12 repelling beads joined by 16 springs into a ladder with 6 rungs

Classical beads a to l move in a plane. Each of the springs ab, al, bc, bk, cd, cj, de, di, ef, eh, fg, gh, hi, ij, jk, kl has the energy r²/2, and each of the 66 pairs of beads adds 1/r, r being their distance. Springs can cross. Enclose the lowest energy E₀.

Bounds are rounded outwards (lower ones down, upper ones up), the best c down, and energies in other dimensions up. Gaps come from the printed bounds.

For any w > 0, 1/r ≥ m(w) − wr²/2 with m = (3/2)w^(1/3), and equality at w = 1/r³. Giving each pair a weight w leaves Σ m(w) plus a quadratic form in the positions, with the matrix Ω = L − L(w), where L is the springs' graph Laplacian and L(w) that of the weights. So Ω ⪰ 0 proves E₀ ≥ Σ m(w).

Equal weights. The degrees are 2, 3, 3, 3, 3, 2, 2, 3, 3, 3, 3, 2, and det(λ − L) = λ(λ − 1)(λ − 2)²(λ − 3)²(λ − 4)(λ − 5)(λ² − 4λ + 1)(λ² − 8λ + 13). Its lowest nonzero root, 0.2679, must cover the eigenvalue 12w of L(w), so w = 0.02232 (rounded down) and E₀ ≥ 27.87.

Paths. There are 16, 18, 14, 10, 6, 2 pairs at graph distances D = 1, 2, 3, 4, 5, 6. Try w = c/D³. By Cauchy–Schwarz a pair's r² is at most D times the sum of r² along a shortest path, so it loads each spring there by c/D², shared equally among such paths. The loads, divided by c, are
cd ij: 1 + 3/4 + 5/9 + 5/16 + 3/25 + 1/36 = 2.7658
bc de hi jk: 1 + 3/4 + 4/9 + 4/16 + 3/25 + 1/36 = 2.5922
ab ef gh kl: 1 + 2/4 + 2/9 + 2/16 + 2/25 + 1/36 = 1.955
cj di: 1 + 2/4 + 2/9 + (3/2)/16 + (4/5)/25 + (1/3)/36 = 1.8572
bk eh: 1 + 2/4 + (4/3)/9 + 1/16 + (4/5)/25 + (1/3)/36 = 1.7519
al fg: 1 + 1/4 + (2/3)/9 + (1/2)/16 + (2/5)/25 + (1/3)/36 = 1.3806
Loads up to 1 keep Ω ⪰ 0, so c ≈ 0.3616. The unrounded c gives m ≈ 1.0686, 0.5343, 0.3562, 0.2672, 0.2137, 0.1781 and E₀ ≥ 36.01. Testing Ω directly allows c = 0.4421, for 38.50.

Free weights. E is convex in the Gram matrix of the beads, so its minimum in 11 dimensions is easy to find, and its unrounded distances give the best w, here rounded down.
pairs | D | r | w | m
ab ef gh kl | 1 | 1.290 | 0.465 | 1.1621
al fg | 1 | 1.111 | 0.728 | 1.3494
bc de hi jk | 1 | 1.474 | 0.312 | 1.0174
bk eh | 1 | 1.169 | 0.626 | 1.2832
cd ij | 1 | 1.516 | 0.287 | 0.9894
cj di | 1 | 1.168 | 0.627 | 1.2838
ac df gi jl | 2 | 2.764 | 0.0473 | 0.5425
ak bl eg fh | 2 | 1.721 | 0.196 | 0.8713
bd ce hj ik | 2 | 2.990 | 0.0373 | 0.5012
bj ck dh ei | 2 | 1.881 | 0.15 | 0.7970
ci dj | 2 | 1.914 | 0.142 | 0.7826
ad cf gj il | 3 | 4.280 | 0.0127 | 0.3500
aj cl dg fi | 3 | 2.990 | 0.0374 | 0.5016
be hk | 3 | 4.465 | 0.0112 | 0.3356
bi ch dk ej | 3 | 3.211 | 0.0302 | 0.4671
ae bf gk hl | 4 | 5.755 | 0.00524 | 0.2605
ai cg dl fj | 4 | 4.429 | 0.0115 | 0.3386
bh ek | 4 | 4.615 | 0.0101 | 0.3242
af gl | 5 | 7.044 | 0.00286 | 0.2129
ah bg el fk | 5 | 5.866 | 0.00495 | 0.2556
ag fl | 6 | 7.132 | 0.00275 | 0.2102
Ω has the diagonal 0.486, 1.152, 1.306, 1.306, 1.152, 0.486, 0.486, 1.152, 1.306, 1.306, 1.152, 0.486, and exact elimination finds only the positive pivots 0.486, 0.563, 0.583, 0.562, 0.447, 0.007, 0.300, 0.339, 0.309, 0.209, 0.02. So E₀ ≥ 41.802. Weights of 14 digits (0.01 s) give 41.819485, and with the best of 150 descents in 2D,
41.819485 ≤ E₀ ≤ 41.819486.

Relative to the upper bound, the gap is 33% with equal weights, 14% with paths, 7.9% with the best c and under 0.0001% with free weights. The relaxed optimum spans 2 dimensions (numerically), with Σx² = 71.9, 3.96 along its principal axes. In 1D the best found is 53.673.